Be³⁺ in a spherical cavity with a screening cloud: Temple and Lehmann bounds

In atomic units, H = −½∇² − 4/r + 18 − 96r² acts in the 3D continuum region r < 0.25, with ψ = 0 at r = 0.25. The terms after the first two are the potential of a uniform cloud of charge −3 that fills the ball. Enclose E, the lowest level with ℓ = 1. Levels are counted within that sector.

Bounds, including intermediate ones, are rounded outwards (lower ones down, upper ones up). Gaps and percentages come from the printed numbers.

If E < ρ ≤ E₂, the second level, then (H − E)(H − ρ) ≥ 0. That gives Temple's E ≥ ⟨H⟩ − variance/(ρ − ⟨H⟩) whenever ⟨H⟩ < ρ. The terms 18 − 96r² are at least 12. Removing the wall at r = 0.25 lowers every level, to the Coulomb level n = 1 + 2 = 3, so E₂ ≥ −4²/(2·3²) + 12 ≥ 11.11. A share 0.065 of the kinetic energy holds −4/r above its level n = 2, −2/0.065. The other 0.935 sees the empty cavity, whose second level exceeds 477.4, so E₂ ≥ 0.935·477.4 − 2/0.065 + 12 ≥ 427.5. The tangent 4/r ≤ (11/32)/r² + 128/11 turns the empty cavity's Bessel order 3/2 into 5/4. That function's second positive zero exceeds 7.372, so E₂ ≥ 7.372²/0.125 − 128/11 + 12 ≥ 435.1. Rounding down, take ρ = 435.

Put r = 0.25x and write the radial function as r f(x). On 0 < x < 1,
  Hf = [−8x f″ − 32f′ − (16 − 18x + 6x³)f]/x.
The measure is x⁴ dx, and f needs f(1) = 0. The first three basis functions are
  f₁ = 1 − x,  Hf₁ = 16/x + 34 − 18x − 6x² + 6x³
  f₂ = x − x²,  Hf₂ = −32/x + 64 + 34x − 18x² − 6x³ + 6x⁴
  f₃ = x² − x³,  Hf₃ = −80 + 128x + 34x² − 18x³ − 6x⁴ + 6x⁵
i, j | ⟨fᵢ, fⱼ⟩ | ⟨fᵢ, Hfⱼ⟩ | ⟨Hfᵢ, Hfⱼ⟩
1, 1 | 1/105 | 311/210 | 354394/1155
1, 2 | 1/168 | 211/210 | 655187/2310
2, 2 | 1/252 | 1853/2310 | 4974911/15015
1, 3 | 1/252 | 559/770 | 821323/3003
2, 3 | 1/360 | 8927/13860 | 3517831/10010
3, 3 | 1/495 | 25061/45045 | 1624148/4095

Alone, f₁ has ⟨H⟩ = 311/2 ≈ 155.5 and variance 8037. Subtracting 8037/279.5 ≈ 28.8 gives E ≥ 126.7.
The 2×2 secular equation 55ε² − 36208ε + 4154496 = 0 has roots 148.03 and 510.31 (rounded up), so E ≤ 148.03. Lehmann's vector, which maximizes the Temple bound, is near
  f = 3f₁ − 2f₂ = 3 − 5x + 2x²,
  Hf = 112/x − 26 − 122x + 18x² + 30x³ − 12x⁴,
with ⟨H⟩ = 31047/209 ≈ 148.550 and variance 588.3. Subtracting 588.3/286.5 ≈ 2.053 gives E ≥ 146.49.
The 3×3 secular equation ε³ − 1738.80ε² + 759799ε − 7.74237e7 ≈ 0 has roots 147.42, 467.18 and 1124.3 (rounded up), so E ≤ 147.42. Lehmann's vector is near
  f = 7f₁ + 3f₂ − 6f₃ = 7 − 4x − 9x² + 6x³,
  Hf = 16/x + 910 − 792x − 300x² + 132x³ + 54x⁴ − 36x⁵,
with ⟨H⟩ = 1737118/11765 ≈ 147.6513 and variance 104.4. Subtracting 104.4/287.3 ≈ 0.3634 gives E ≥ 147.287.

More polynomials close the gap, which is given relative to Δ = E₂ − E ≈ 308:
functions | Ritz upper | Temple with Ritz's vector | Lehmann lower | gap/Δ | seconds
1 | 156 | 126 | 126 | 0.097 | 0.002
2 | 148.1 | 145.6 | 146.4 | 0.0055 | 0.002
3 | 147.42 | 147.02 | 147.29 | 4.2e-4 | 0.003
4 | 147.3863 | 147.3766 | 147.3819 | 1.4e-5 | 0.004
6 | 147.3856249 | 147.3856179 | 147.3856213 | 1.2e-8 | 0.007

The lower bound that each floor gives, with three functions (the last is min Hψ/ψ for a polynomial with one node):
floor | ρ | Lehmann
free atom | 11.11 | no bound
shared kinetic energy | 427.5 | 147.286
inverse-square tangent | 435.1 | 147.297
local energy | 455 | 147.331
At ρ = 435, raising the lower bound from 147.29 to 147.3856213 closes 74% of the 3-function gap.

The sector's lowest level of H + gr² is concave in g, with slope ⟨r²⟩. Local-energy bounds put it above 149.6610 at g = 100, above 145.1019 at g = −100 and below 147.3857 at g = 0. The two chords give 0.022753 ≤ ⟨r²⟩ ≤ 0.022838.